Local-energy lower bounds in the Pᵉ sector of charges −2, −1, +2 with masses 3, 1, 6

Particles 1, 2 and 3 have charges −2, −1, +2 and masses 3, 1, 6, and move in continuous space. With ħ = 1,
H = p₁²/6 + p₂²/2 + p₃²/12 − 4/r₁ − 2/r₂ + 2/r₁₂,
where r₁ and r₂ are measured from particle 3 and p₃ = −p₁ − p₂.
The Pᵉ sector has L = 1 and even parity. It has no s orbitals, so its continuum starts at E∞ = −4, the 2p energy of the pair (1, 3), whose reduced mass is 2. Bound the bottom E₁ of its spectrum from below without knowing any higher level, with gaps relative to |E∞|.

Bounds are rounded outwards (lower ones down, upper ones up). Gaps come from the printed numbers, as does the final percentage, which is rounded up.

Barta's inequality. Every function of the sector with L_z = 1 is A times a function of r₁, r₂, r₁₂, with wⱼ = xⱼ + iyⱼ and A = w₁z₂ − z₁w₂. Take φ = N exp(−S) with N = A, which needn't be normalizable. Writing ψ = φf gives ⟨H⟩ = ∫ |φ|² Σᵢ|∇ᵢf|²/(2mᵢ) + ⟨Hφ/φ⟩, so E₁ is at least the infimum of the local energy Hφ/φ = V + Σᵢ(ΔᵢS − |∇ᵢS|² + 2∇ᵢS·∇ᵢN/N)/(2mᵢ), as the kinetic energy annihilates N. The poles of the potential V cancel if S's slope in each distance is exactly that pair's reduced mass times its attraction, divided by 1 plus the order of N's zero where that pair meets, here 2 × 4/2, (6/7) × 2/2 and −0.75 × 2/2. That gives S₀ = 4r₁ + (6/7)r₂ − 0.75r₁₂ and, with θᵢ the angle at particle i,
Hφ/φ = −269/56 + cos θ₁ + (9/14) cos θ₂ − (4/7) cos θ₃.
This is least on a straight line, since a stationary triangle would need all three cosines' coefficients to share a strict sign. With particle 1, 2 or 3 in the middle it is −321/56, −281/56 or −145/56, so E₁ ≥ −321/56. Dropping the repulsion and p₃² gives −6.5, which is worse. From above, 111 Hylleraas terms reach only −3.9999515, so the bound is E₁ ≤ E∞ ≤ −4.0000000.

Cubic corrections. Take S = S₀ + P/(ℓ² + r₁² + r₂²) with ℓ = 0.4, where the cubic P leaves those slopes unchanged wherever two particles meet. Hφ/φ is concave in P, so the best P solves a convex problem. Its terms were dropped one at a time, always the one least missed on a sample of triangles. The table admits them in the reverse order, and gives the best bound so far:
term added | E₁ ≥ | gap/|E∞|
r₂(r₁² − r₁₂²) | −321/56 | 0.43
r₂² | −5.56 | 0.39
r₁³ | −5.14 | 0.29
r₁² | −4.309 | 0.077
r₂³ | −4.205 | 0.051
[r₁r₂(r₁ + r₂ − r₁₂) + r₁₂(r₁² + r₂²)/2] | −4.156 | 0.039
r₁₂³ | −4.0488 | 0.012
r₁(r₂² − r₁₂²) | −4.00627 | 0.0016
r₁₂² | −4.00515 | 0.0013
r₁₂(r₁² − r₂²) | −4.00459 | 0.0011
With all the terms, ℓ = 1 gives −4.00399, ℓ = 4 gives −4.158 and ℓ = 9 gives −4.547.

Certificates. Clearing denominators turns Hφ/φ − E into a polynomial of degree 11, and its Bernstein coefficients are checked to be nonnegative on boxes of size and shape that cover all triangles, however large. With P's coefficients rounded, which can cost a little,
P = 0.16r₂² − 0.6r₁³ − 0.5r₂(r₁² − r₁₂²) proves E₁ ≥ −5.16;
P = 6.075r₁² + 5.403r₂² − 0.9614r₁³ − 0.4759r₂(r₁² − r₁₂²) proves E₁ ≥ −4.309;
P = 4.831r₁² + 3.863r₂² − 1.382r₁³ − 0.4537r₂³ − 0.1844r₁₂³ − 0.6218r₂(r₁² − r₁₂²) + 0.2335[r₁r₂(r₁ + r₂ − r₁₂) + r₁₂(r₁² + r₂²)/2] proves E₁ ≥ −4.0492. On a few triangles, the local energy of S₀ compares as follows with that for the last P, whose three parts use the unrounded slopes:
r₁, r₂, r₁₂ | Hφ/φ for S₀ | S's three slopes | V | terms linear in S | quadratic term | Hφ/φ
0.1, 0.2, 0.1 | −5.732 | 7.46, 6.22, −0.652 | −30.000 | 138.212 | −42.033 | 66.179
0.1, 0.2, 0.2 | −4.134 | 7.44, 6.29, −0.613 | −40.000 | 149.349 | −35.375 | 73.974
0.1, 0.5, 0.6 | −2.589 | 4.93, 4.04, −0.291 | −40.667 | 63.487 | −10.695 | 12.125
0.2, 0.1, 0.1 | −5.018 | 10.4, 3.46, −0.712 | −20.000 | 124.566 | −40.191 | 64.375
0.2, 0.3, 0.4 | −3.411 | 7.42, 5.02, −0.537 | −21.667 | 72.123 | −23.866 | 26.590
0.2, 1, 1 | −4.131 | 4.23, 1.16, −0.112 | −20.000 | 22.487 | −5.208 | −2.721
0.3, 0.4, 0.5 | −3.689 | 6.34, 3.45, −0.478 | −14.33333 | 35.67685 | −15.23240 | 6.11112
0.5, 0.2, 0.4 | −4.451 | 6.50, 1.88, −0.702 | −13.000 | 28.290 | −13.274 | 2.016

What holds the cubic bound down at ℓ = 0.4. The dual optimum (uncertified) is a distribution over the triangles where Hφ/φ is least. Each row merges nearby triangles and shows the heaviest:
weight | r₁, r₂, r₁₂
89% | infinitely large, as ≈ 0 : 1.00 : 1.00 (flat)
10% | 0.56, 2.09, 2.25
1% | all others

Higher degrees. Take S = S₀ + P/(ℓ² + r₁² + r₂²)ⁿ, with P of degree 2n + 1 and ℓ from a coarse scan:
n | coefficients | ℓ | E₁ ≥ | gap/|E∞| | seconds
1 | 10 | 1 | −4.00399 | 0.0010 | 2
2 | 40 | 0.4 | −4.0000401 | 1.0e-5 | 5
At n = 2 the search stopped at its tolerance, 1e-5 of the energy.
So −4.0000401 ≤ E₁ ≤ −4.0000000. That doesn't decide whether particle 2 binds, but any binding is under 0.0011% of |E∞|.